An electron in an orthorhombic nanocrystal with 16 facets

In nm, the crystal is cut out by x ≤ 2, y ≤ 2, x + z ≤ 3 and x + y + z ≤ 4, with their images under all sign changes. Bound the lowest eigenvalue λ of the continuum −∇² with hard walls, and the confinement energy 38.1λ/m meV for an effective mass of m = 0.25 electron masses.

Bounds are rounded outwards (lower ones down, upper ones up). Gaps, percentages and energies in meV come from the printed bounds.

facet | copies | corners | area | distance from (0, 0, 0) | copies×area/distance
x = 2 | 2 | (2, −1, −1), (2, 1, −1), (2, 2, 0), (2, 1, 1), (2, −1, 1), (2, −2, 0) | 6 | 2 | 6
y = 2 | 2 | (−2, 2, 0), (0, 2, 2), (2, 2, 0), (0, 2, −2) | 8 | 2 | 8
x + z = 3 | 4 | (2, −1, 1), (2, 1, 1), (0, 1, 3), (0, −1, 3) | 4√2 | 3√2/2 | 32/3
x + y + z = 4 | 8 | (2, 1, 1), (2, 2, 0), (0, 2, 2), (0, 1, 3) | 2√3 | 4√3/3 | 12

The volume is 8 + 32/3 + 16 + 64/3 = 56, and a ball of that volume has a lower level (Faber–Krahn), so λ ≥ 1.752. A trial state that is constant on scaled copies of the surface gives λ ≤ π²Σ(area/distance)/(3×volume) ≈ π²×36.667/(3×56.000), at most 2.155.

The section at height z or −z has the area S = 16 − 2z² for 0 ≤ z ≤ 1, 22 − 8z for 1 ≤ z ≤ 2 and 30 − 16z + 2z² for 2 ≤ z ≤ 3. By Faber–Krahn in the plane it costs at least V = (2.4048255…)²π/S, so the lowest level of −f″ + Vf is a lower bound. With each slab's least V, integrate −f″ + Vf = 1.64f downwards from f(3) = 0:

down to z | largest S | V ≥ | −f′/f
2.8 | 0.8800 | 20.6 | 6.20
2.6 | 1.920 | 9.46 | 3.59
2.4 | 3.120 | 5.82 | 2.61
2.2 | 4.480 | 4.05 | 2.04
2 | 6.000 | 3.02 | 1.65
1.8 | 7.600 | 2.39 | 1.36
1.6 | 9.200 | 1.97 | 1.12
1.4 | 10.80 | 1.68 | 0.921
1.2 | 12.40 | 1.46 | 0.747
1 | 14.00 | 1.29 | 0.589
0.8 | 14.72 | 1.23 | 0.453
0.6 | 15.28 | 1.18 | 0.330
0.4 | 15.68 | 1.15 | 0.217
0.2 | 15.92 | 1.14 | 0.111
0 | 16.00 | 1.13 | 0.0084

With no node and f still growing at the middle, λ ≥ 1.64. Among states even under x → −x, y → −y and z → −z, Liu's Crouzeix–Raviart bound (8507 faces) puts the first two levels above 1.78 and 4.88. Given the second, Lehmann–Goerisch turns each Ritz upper bound into a lower one, here with polynomials on 65 tetrahedra:

degree | functions | lower | upper | gap/upper | time
2 | 92 | 1.865 | 1.890 | 1.3% | 20 ms
3 | 302 | 1.8739 | 1.8755 | 0.085% | 40 ms
4 | 708 | 1.87446 | 1.87479 | 0.018% | 90 ms
6 | 2368 | 1.874600 | 1.874644 | 0.0023% | 0.5 s

With 1.874600 ≤ λ ≤ 1.874644, the energy is 285.689 to 285.696 meV, of which Faber–Krahn proves 93% and the slices 87%. The lowest level that is odd under x → −x lies in [4.0290, 4.0306], by the same method, so it is 328.32 to 328.58 meV higher. The lowest level that is odd under y → −y lies in [3.84592, 3.84692], by the same method, so it is 300.42 to 300.59 meV higher. The lowest level that is odd under z → −z lies in [3.52559, 3.52635], by the same method, so it is 251.60 to 251.73 meV higher.